Electron capture from B⁴⁺ (n = 3) into F⁸⁺ (n = 5)

An electron in ℝ³ has H = −½Δ − 9/r_A − 5/r_B in atomic units, with A and B fixed R apart. In ξ = (r_A+r_B)/R and η = (r_B−r_A)/R, the level 5fπ of FB¹³⁺ has axial angular momentum m = 1, one node in ξ and 2 nodes in η, and 6gπ has one more in η (the names are those of the united atom). How close do their energies E come for 10 ≤ R ≤ 17?

Bounds are rounded outwards (lower ones down, upper ones up). Percentages and the tables' bounds on the gap come from the printed numbers.

A's n = 5 parabolic state with n₁ = 1, n₂ = 2 has E ≈ −81/50 − 5/R − 25/(6R²) + 125/(9R³), and B's n = 3 state with n₂ = 0 has E ≈ −25/18 − 9/R + 81/(10R²) + 81/(25R³). To order 1/R these uncertified curves meet at 4/(52/225) = 17.3, and with all their terms at 13.7. Their combinations have 2 + 0 = 2 or 3 nodes in η.

With E = −2p²/R², 2r_Ar_B(H−E) is the sum of X = −∂(ξ²−1)∂ + 1/(ξ²−1) + p²(ξ²−1) − 14Rξ on ξ > 1 and Y = −∂(1−η²)∂ + 1/(1−η²) + p²(1−η²) − 4Rη on |η| < 1. Both levels use X's second eigenvalue α, with Y's third or fourth β. Those never coincide, so 5fπ and 6gπ can't cross. As α + β grows with p and vanishes at a level, the level is above a trial energy exactly when α + β > 0 there. On Laguerre and Legendre series, X and Y are diagonal plus a sum of squares. Dropping the squares beyond a cut gives exact floors under α and β, and zeroing the coefficients beyond it gives ceilings.
At R = 13.7993 and p = 13.7993, 5fπ has α ≤ −103.85275 and β ≤ 103.85267, so α + β ≤ −0.00008, and 6gπ has α ≥ −103.85276 and β ≥ 103.85282, so α + β ≥ 0.00006. In Y, 190.4(1−η²) − 55.20η crests at η = −0.14 with the value 194.4, 90.5 above 5fπ's β ≈ 103.9, so the electron has to tunnel from B to A.

At 13.7993, cuts at N Laguerre and L Legendre terms give:
N | L | 5fπ | 6gπ | apart by at least | time
3 | 13 | [−2.12, −1.99] | [−2.02, −1.98] | overlap | 20 ms
3 | 15 | [−2.019, −1.998] | [−2.012, −1.997] | overlap | 20 ms
4 | 17 | [−2.00063, −1.99999] | [−2.00007, −1.99990] | overlap | 20 ms
4 | 19 | [−2.000065, −1.999993] | [−2.000062, −1.999990] | overlap | 20 ms
5 | 21 | [−2.00000173, −2.00000141] | [−1.99999908, −1.99999878] | 0.00000233 | 20 ms
6 | 24 | [−2.00000145, −2.00000144] | [−1.99999882, −1.99999881] | 0.00000262 | 20 ms

From 10 to 17 the two trade places. The last column has each one's probability (uncertified) of being on B's side of the crest in Y's potential.
R | 5fπ | 6gπ | gap ≤ | on B
10 | [−2.214, −2.213] | [−2.153, −2.152] | 0.062 | >0.99, <0.01
13.799 | [−2.0000131, −2.0000130] | [−2.0000083, −2.0000082] | 4.9×10⁻⁶ | 0.92, 0.08
13.7992 | [−2.0000052, −2.0000051] | [−2.0000022, −2.0000021] | 3.1×10⁻⁶ | 0.73, 0.27
13.7993 | [−2.000001444, −2.000001443] | [−1.999998815, −1.999998814] | 2.63×10⁻⁶ | 0.51, 0.49
13.7994 | [−1.9999981, −1.9999980] | [−1.9999952, −1.9999951] | 3.0×10⁻⁶ | 0.29, 0.71
13.7997 | [−1.9999890, −1.9999889] | [−1.9999833, −1.9999832] | 5.8×10⁻⁶ | 0.06, 0.94
17 | [−1.927, −1.926] | [−1.891, −1.890] | 0.037 | <0.01, >0.99

A table says nothing between its rows, but the product RE falls as R grows, by the virial theorem. So on a stretch [x, y] the gap is at least (y × 6gπ's floor at y − x × 5fπ's ceiling at x)/y. For instance,
on [16.71, 17], (16.71×1.931 − 17×1.891)/17 ≥ 0.00705;
on [16.44, 16.71], (16.44×1.936 − 16.71×1.9)/16.71 ≥ 0.00471;
on [16.2, 16.44], (16.2×1.941 − 16.44×1.908)/16.44 ≥ 0.00466;
on [13.7993056, 13.7993138], (13.7993056×2.0000012 − 13.7993138×1.9999984)/13.7993138 ≥ 1.61×10⁻⁶;
on [13.7992974, 13.7993056], (13.7992974×2.0000015 − 13.7993056×1.9999987)/13.7993056 ≥ 1.61×10⁻⁶;
on [13.7992892, 13.7992974], (13.7992892×2.0000018 − 13.7992974×1.999999)/13.7992974 ≥ 1.61×10⁻⁶;
on [10.1, 10.4], (10.1×2.205 − 10.4×2.131)/10.4 ≥ 0.0103;
on [10, 10.1], (10×2.213 − 10.1×2.147)/10.1 ≥ 0.0440.
260 stretches prove a gap of at least 1.50×10⁻⁶, 359 stretches (11 s) prove 2.40×10⁻⁶, and 599 stretches (13 s) prove 2.59×10⁻⁶. So the least gap is in [2.59×10⁻⁶, 2.63×10⁻⁶], which fixes it to 1.5%; its top end is 0.00019% of B⁴⁺'s n = 3 binding energy.

The slopes of the two series differ by 4/R² − 24.5/R³ + 31.9/R⁴ = 0.0126 at R = 13.8. With that, Landau–Zener theory (no bound) gives even odds of capture in one passage at the radial speed π(2.63×10⁻⁶)²/(2 ln 2 × 0.0126) = 1.2×10⁻⁹.